Raising a lower bound with T1 and T2 operators, a few at a time: 4 electrons in 4 orbitals of malononitrile with its C4–N5 bond stretched to 2.25 Å

Malononitrile (C₃H₂N₂, SMILES N#CCC#N, with its heavy atoms numbered from the left), with its C4–N5 bond stretched from 1.14 to 2.25 Å. Its heavy atoms lie in the xy plane. We keep 4 electrons in 4 atom-centred combinations of RHF/6-31G orbitals, and freeze the other 30. They are 1 = p(C4), 2 = p(N5), 3 = pz(N5), 4 = pz(C4).

Let a_p and b_p remove an up and a down electron from orbital p, and E_pq = a_p†a_q + b_p†b_q. Then H = Σ h_pq E_pq + ½ Σ (pq|rs) (E_pq E_rs − δ_qr E_ps) is defined by these rounded integrals, with h_pq = h_qp and (pq|rs) = (qp|rs) = (rs|pq). Any others are set to zero. That can drop small repulsion integrals, apart from their mean field, which we add to h. With that and the rounding, this H is only a model of the active space. Energies are in millihartree.
h11 = −1111, h22 = −1854, h33 = −1881, h44 = −1083, h34 = −15
(11|11) = 572, (11|22) = 230, (11|33) = 224, (11|44) = 528, (22|22) = 659, (22|33) = 605, (22|44) = 224, (33|33) = 687, (33|44) = 222, (44|44) = 605
(12|12) = 3, (14|14) = 30, (23|23) = 34
(11|12) = −14, (11|34) = −6, (22|12) = −16, (22|34) = −4, (33|12) = −15, (33|34) = −5, (44|12) = −13, (44|34) = −7

E₀ is the lowest energy of this finite-basis H for N↑ = 2 up and N↓ = 2 down electrons. Write u_p = a_p†a_p and d_p = b_p†b_p for the occupations. ⟨H⟩ is linear in the moments, the expectation values of normal-ordered products, which make up the reduced density matrices (RDMs). As H is real, we can take the state to be real, so that a product and its adjoint have the same moment. We also average every state over exchanging up and down, so that ⟨d1⟩ = ⟨u1⟩ and so on. Minimizing ⟨H⟩ over all values of the moments that meet a chosen set of necessary conditions is a semidefinite program, and gives a lower bound (the variational 2-RDM method, or bootstrap).

The N-representability conditions that we impose are:
- Sum rules: ⟨(N↑ − 2)X⟩ = ⟨(N↓ − 2)X⟩ = 0, where X is 1, a_p†a_q or b_p†b_q.
- The square O†O has ⟨O†O⟩ ≥ 0 for every real combination O of the operators in a chosen basis, so that their moment matrix ⟨A†B⟩ is positive semidefinite. It has a block for each way of changing N↑ and N↓, up to exchanging them: a†a (with b†b and 1), a†b, aa, ba, a†a†, a†b†, a and a†. Complete blocks give the P (pair), Q (hole pair) and G (particle–hole) conditions.

For a cubic operator O, the three-body terms cancel in the anticommutator {O†, O} = O†O + OO†, which we take as its square. So ⟨{O†, O}⟩ ≥ 0 is one more condition on the same moments (Erdahl). Cubic operators in the basis get blocks of their own, with entries ⟨{A†, B}⟩. The blocks are a†aa (with b†ba) and b†aa, which if complete give the T2 condition, and aaa and baa, which give T1.

This H is small enough to diagonalize, so we do that first. To make a trial state, we take the main kets of the exact lowest state, and optimize and round their amplitudes. This trial state, which we don't normalize, gives an upper bound. In its kets, pq creates the singlet pair a_p†b_q† + a_q†b_p†, and pp creates a_p†b_p†.
ψ = 100|12 33⟩ + 53|22 34⟩ + 27|22 33⟩ + 23|11 33⟩ + 21|12 34⟩ + 6|22 44⟩ + 4|14 23⟩ + 2|11 34⟩ + |12 44⟩
Its energy is U ≈ −4216.962. The orbitals hold 0.79, 1.21, 1.75 and 0.25 electrons. By the gap we mean U minus the lower bound, and by a gain or loss a rise or fall of the lower bound. We also use E₀ to judge our progress and decide when to stop.

We start with every linear and quadratic operator in the basis. The bound is then −4224.43.

At each step we look for single operators or small groups that would rule out the current minimizer, and shortlist them, mainly by cheap estimates that use ψ. We try each candidate by solving again, and keep the one that raises the bound most per operator. Those that we show or work through are picked afterwards: the winner, and a sample that favours large gains and violations. Choices are made before rounding, and ties or very near ties are broken arbitrarily. Gains, losses and computed bounds follow from the rounded gaps, so a very small gain or loss shows as zero. Moments, matrix entries, weights and other diagnostics are each rounded from unrounded values, so they can disagree in the last digits, or show as zero when small. Numbers are computed in floating point unless they are called proved. Proved bounds are rounded outwards, and the windows between them come from the printed numbers. By the minimizer we mean the optimal moments, taken near their analytic centre if they aren't unique.

The dual solution is a certificate: it writes ⟨H⟩ as the bound plus nonnegative terms, such as weighted squares. A term's slack is its value in ψ, so the slacks add up to the gap and show where the bound, or ψ, falls short. In a tight certificate, an operator's square can therefore have a large weight only if the operator nearly annihilates ψ. A certificate's split into squares isn't unique, so squares that we quote in different places can come from different splits.

Step 1. The gap is 7.47. We try 28 candidates, and show 5.
Slack in each block or other part of the certificate, leaving out any that rounds to zero: a†a 6.0, a†b 0.4, aa 0.2, ba 0.3, a†a† 0.2, a†b† 0.4.
The off-diagonal moments that lower the minimizer's energy most, relative to ψ, are ⟨d2a1†a2⟩ = 0.191 (0.166 in ψ; coefficient −64 in ⟨H⟩, counting every term with this moment), ⟨a3†a4⟩ = 0.225 (0.198 in ψ; coefficient −60 in ⟨H⟩) and ⟨u4a1†a2⟩ = 0.067 (0.041 in ψ; coefficient −52 in ⟨H⟩).
Gains from some candidates: b1†a3a1, b1†a3a2, b2†a4a1, b2†a3a2 and b2†a4a2 → 0.02; b3†a2a1 and b3†a4a3 → 0.03; b3†a4a1, b3†a4a2, b4†a3a1, b4†a4a1 and b4†a3a2 → 0.09; b4†a2a1 and b4†a4a3 → 0.01; b3a3a1, b4a4a1, b3a3a2, b4a3a2 and b4a4a2 → 0.09.
A larger group can help where its members can't. So when progress is slow, we may also add many of a block's operators at once, and repeatedly drop those that the certificate needs least. Of the groups along the way that are small enough for one step (never over 14) and keep over 15% of the gain that the pruning starts with, we take the one that gains most per operator. Blocks that are hardly violated or lack fewer than four operators are left out. A dash means that the operators added gain too little to be worth pruning, or that pruning left no such group. In block a†aa the pruning starts from only 64 of the missing operators.
block | lowest eigenvalue if complete | missing operators | gain from all | group left by pruning | its gain | per operator
a†aa | −0.024 | 88 | 4.19 | u1a3, a2†a3a1, u2a4, u3a4, b1†b3a1, d1a4, b2†b4a1, d2a3, b2†b1a4, d2a4, d3a3, d3a4, b3†b4a4, d4a4 | 1.86 | 0.13
b†aa | −0.0076 | 24 | 0.31 | b1†a3a1, b1†a4a1, b1†a3a2, b1†a4a2, b2†a3a1, b2†a4a1, b2†a3a2, b3†a2a1, b4†a4a3 | 0.23 | 0.026
baa | −0.0076 | 24 | 0.31 | b4a2a1, b1a3a1, b1a4a1, b2a4a1, b1a3a2, b2a3a2, b1a4a2, b2a4a2, b3a4a3 | 0.23 | 0.026
We keep u1a3, a2†a3a1, u2a4, u3a4, b1†b3a1, d1a4, b2†b4a1, d2a3, b2†b1a4, d2a4, d3a3, d3a4, b3†b4a4 and d4a4.

In tables, O combines the new operators, and perhaps some already in the basis, so that its square has a negative average at the minimizer.

Step 2. The gap is 5.61. We try 34 candidates, and show 5.
The minimizer has ⟨u3d3⟩ = 0.58 (0.75 in ψ) and ⟨u4⟩ = 0.21 (0.13 in ψ). For A = b3a4a3 and B = b4a4a3,
⟨{A†, A}⟩ = 1 − 2⟨u3⟩ − ⟨u4⟩ + ⟨u3u4⟩ + ⟨u3d3⟩ + ⟨u3d4⟩ = −0.0009
⟨{A†, B}⟩ = −⟨a3†a4⟩ + ⟨d3a3†a4⟩ + ⟨d4a3†a4⟩ = 0.0033, ⟨{B†, B}⟩ = 1 − ⟨u3⟩ − 2⟨u4⟩ + ⟨u3u4⟩ + ⟨u3d4⟩ + ⟨u4d4⟩ = 0.001
So O = A − 0.7B has ⟨{O†, O}⟩ = −0.0050, against 0 in ψ.
Adding b3a4a3 and b4a4a3 gains 0.04, and separately they gain 0.02 and 0.00.
Other candidates:
add | O | ⟨{O†, O}⟩ | in ψ | gain
a1†a3a2 | (no short one found with round coefficients and a sizeable violation) | – | – | 0.23
b1†a4a3 | b1†a4a3 | −0.00050 | 0 | 0.01
b3†a2a1 | b3†a2a1 | −0.00094 | 0 | 0.02
b1a2a1 | b1a2a1 | −0.00050 | 0 | 0.01
We keep a1†a3a2, which takes two electrons from p(N5) and pz(N5) and puts one into p(C4).

Step 3. The gap is 5.38. We try 33 candidates, and show 5.
Slack by part: a†a 3.1, a†b 0.1, ba 0.3, a†b† 0.5, a†aa 1.4.
Terms with most slack, taking at most one from each block: the square of u3 + d3 + u2 − 2.73 + … with weight 177 has 3.1; the square of d4a4 + 0.91 d1a4 − 0.73 u2a4 − 0.58 u3a4 + … with weight 251 has 1.4.
Off the diagonal, the energy is lowered most by ⟨d2a1†a2⟩ = 0.193 (0.166 in ψ; coefficient −64 in ⟨H⟩), ⟨a2†b3†b2a3⟩ = −0.025 (−0.005 in ψ; coefficient 68 in ⟨H⟩) and ⟨a1†b4†b1a4⟩ = −0.023 (−0.005 in ψ; coefficient 60 in ⟨H⟩).
The minimizer has ⟨u3d3⟩ = 0.60 (0.75 in ψ) and ⟨u4⟩ = 0.20 (0.13 in ψ). For A = b3a4a3 and B = b4a4a3,
⟨{A†, A}⟩ = 1 − 2⟨u3⟩ − ⟨u4⟩ + ⟨u3u4⟩ + ⟨u3d3⟩ + ⟨u3d4⟩ = −0.0013
⟨{A†, B}⟩ = −⟨a3†a4⟩ + ⟨d3a3†a4⟩ + ⟨d4a3†a4⟩ = 0.0032, ⟨{B†, B}⟩ = 1 − ⟨u3⟩ − 2⟨u4⟩ + ⟨u3u4⟩ + ⟨u3d4⟩ + ⟨u4d4⟩ = 0.002
So O = A − 0.6B has ⟨{O†, O}⟩ = −0.0044, against 0 in ψ.
Adding b3a4a3 and b4a4a3 gains 0.04, and separately they gain 0.02 and 0.00.
Other candidates:
add | O | ⟨{O†, O}⟩ | in ψ | gain
b1†b3a2 | (no short one found with round coefficients and a sizeable violation) | – | – | 0.20
b3†a2a1 | b3†a2a1 | −0.0013 | 0 | 0.02
b3†a2a1, b4†a2a1 | b3†a2a1 − 0.6 b4†a2a1 | −0.0045 | 0 | 0.04
b1a2a1 | b1a2a1 | −0.00074 | 0 | 0.01
We keep b1†b3a2, which takes two electrons from p(N5) and pz(N5) and puts one into p(C4).

Step 4. The gap is 5.18. We try 36 candidates, and show 6.
The minimizer has ⟨u3⟩ = 0.80 (0.87 in ψ). For A = b3†a2a1 and B = b4†a2a1,
⟨{A†, A}⟩ = ⟨u3⟩ + ⟨u1u2⟩ − ⟨u1d3⟩ − ⟨u2d3⟩ = −0.0024
⟨{A†, B}⟩ = ⟨a3†a4⟩ − ⟨d1a3†a4⟩ − ⟨d2a3†a4⟩ = 0.0040, ⟨{B†, B}⟩ = ⟨u4⟩ + ⟨u1u2⟩ − ⟨u1d4⟩ − ⟨u2d4⟩ = 0.003
So O = A − 0.5B has ⟨{O†, O}⟩ = −0.0057, against 0 in ψ.
Adding b3†a2a1 and b4†a2a1 gains 0.05, and separately they gain 0.03 and 0.00.
Other candidates:
add | O | ⟨{O†, O}⟩ | in ψ | gain
b2†b1a3 | (no short one found with round coefficients and a sizeable violation) | – | – | 0.15
b3†a2a1 | b3†a2a1 | −0.0024 | 0 | 0.03
b1a2a1 | b1a2a1 | −0.0014 | 0 | 0.01
b3a4a3 | b3a4a3 | −0.0024 | 0 | 0.03
b3a4a3, b4a4a3 | b3a4a3 − 0.5 b4a4a3 | −0.0056 | 0 | 0.05
We keep b2†b1a3, which takes two electrons from p(C4) and pz(N5) and puts one into p(N5).

Step 5. The gap is 5.03. We try 52 candidates, and show 6.
Gains from some candidates: b2†b4a2 → 0.07; b1†b4a1 → 0.07; b2†b3a1 → 0.07; b3†b2a2 → 0.02; b3†a2a1 and b4†a2a1 → 0.05; b3a4a3 and b4a4a3 → 0.05.
We again add many operators at once and prune them. In block a†aa the pruning starts from only 64 of the missing operators.
block | lowest eigenvalue if complete | missing operators | gain from all | group left by pruning | its gain | per operator
a†aa | −0.029 | 71 | 1.75 | u1a2, a1†a4a2, u4a2, d1a2, b1†b2a2, b2†b1a1, d2a1, d2a2, d3a1, d3a2, b3†b2a3, d4a1, d4a2, b4†b2a3 | 0.82 | 0.059
b†aa | −0.0075 | 24 | 0.13 | – | – | –
baa | −0.0075 | 24 | 0.13 | – | – | –
We keep b2†b4a2, which takes two electrons from p(N5) and pz(C4) and puts one into p(N5).

Step 6. The gap is 4.96. We try 43 candidates, and show 7.
The minimizer has ⟨u2⟩ = 0.64 (0.60 in ψ) and ⟨u1d2⟩ = 0.344 (0.378 in ψ). For A = b1a2a1,
⟨{A†, A}⟩ = 1 − 2⟨u1⟩ − ⟨u2⟩ + ⟨u1u2⟩ + ⟨u1d1⟩ + ⟨u1d2⟩ = −0.0016
So O = A has ⟨{O†, O}⟩ = −0.0016, against 0 in ψ.
Adding b1a2a1 gains 0.03.
Other candidates:
add | O | ⟨{O†, O}⟩ | in ψ | gain
u4a3 | (no short one found with round coefficients and a sizeable violation) | – | – | 0.09
b1†a4a3, b2†a4a3 | b1†a4a3 − 0.5 b2†a4a3 | −0.0041 | 0 | 0.03
b1†a4a3, b2†a4a3, b4†a3a2 | b1†a4a3 − 0.5 b2†a4a3 + 0.05 b4†a3a2 | −0.0047 | 0.00094 | 0.05
b3†a2a1 | b3†a2a1 | −0.0028 | 0 | 0.04
b3a4a3 | b3a4a3 | −0.0028 | 0 | 0.04
b3a4a3, b4a4a3 | b3a4a3 − 0.5 b4a4a3 | −0.0061 | 0 | 0.06
We keep u4a3, which takes two electrons from pz(N5) and pz(C4) and puts one into pz(C4).

At step 2 we also tried adding many operators at once and pruning them, but got no better small group. With 19 operators added, the bound is −4221.83 and the gap is 4.87. We stop here, after trying two more steps and undoing them, because they gain little per operator. The first one's best candidate, d4a3, would gain only 0.06. Adding many operators at once and pruning them gives no better small group.

Gains from completing one block: a†aa → 1.59; b†aa → 0.17; aaa → 0.00; baa → 0.17.
Completing every cubic block would leave a gap of 3.28.

Call an orbital full if it holds over 1.5 electrons in ψ, empty if under 0.5, and otherwise half-full. This is what the bound loses when a whole class of operators is taken out of the basis, leaving aside the constant and any linear operators:
takes electrons from | puts them into | operators | loss
full, half-full | half-full | 7 | 1.73
empty, half-full | half-full | 6 | 2.60
empty, full | full | 2 | 1.88
empty, full | empty | 1 | 0.09
full, full | full | 1 | 1.08
empty, empty | full | 1 | 1.21
empty, empty | empty | 1 | 2.40

The sum-of-squares certificate for the conditions that we chose, rounded to rational numbers and verified in exact arithmetic, proves E₀ ≥ −4221.84. These are some of its main squares:
weight | operator | slack
186 | u2 + d2 + 0.96 u3 − 2.72 + … | 2.83
12 | a3†b4 + 0.44 a2†b2 + 0.38 a1†b1 + 0.34 a4†b4 + … | 0.01
5.9 | a1†b2† − a2†b1† + … | 0.01
5.4 | d1 + u1 − 0.95 u3 − 0.95 d3 + … | 0.09
3.2 | a3†a2 + b3†b2 − 0.7 a3†a1 − 0.7 b3†b1 + … | 0.04
235 | d4a4 + 0.98 d1a4 − 0.73 u2a4 − 0.57 u3a4 + … | 1.24
To see why a2†b2 and a1†b1 go together, note that a2†b2|12 33⟩ = −a1†b1|12 33⟩. So this ket of ψ is annihilated by a2†b2 + a1†b1. Its square averages to 0.0023 in ψ, against 0.38 for a2†b2 alone.
Note that a1†b2†|12 33⟩ = a2†b1†|12 33⟩. So this ket of ψ is annihilated by a1†b2† − a2†b1†. Its square averages to 0.0011 in ψ, against 0.38 for a1†b2† alone.

With the trial state, we have proved −4221.84 ≤ E₀ ≤ −4216.96, a window of 4.88. Our earlier diagonalization gave E₀ ≈ −4217.13, so the lower bound is off by 4.71 and the upper by 0.17.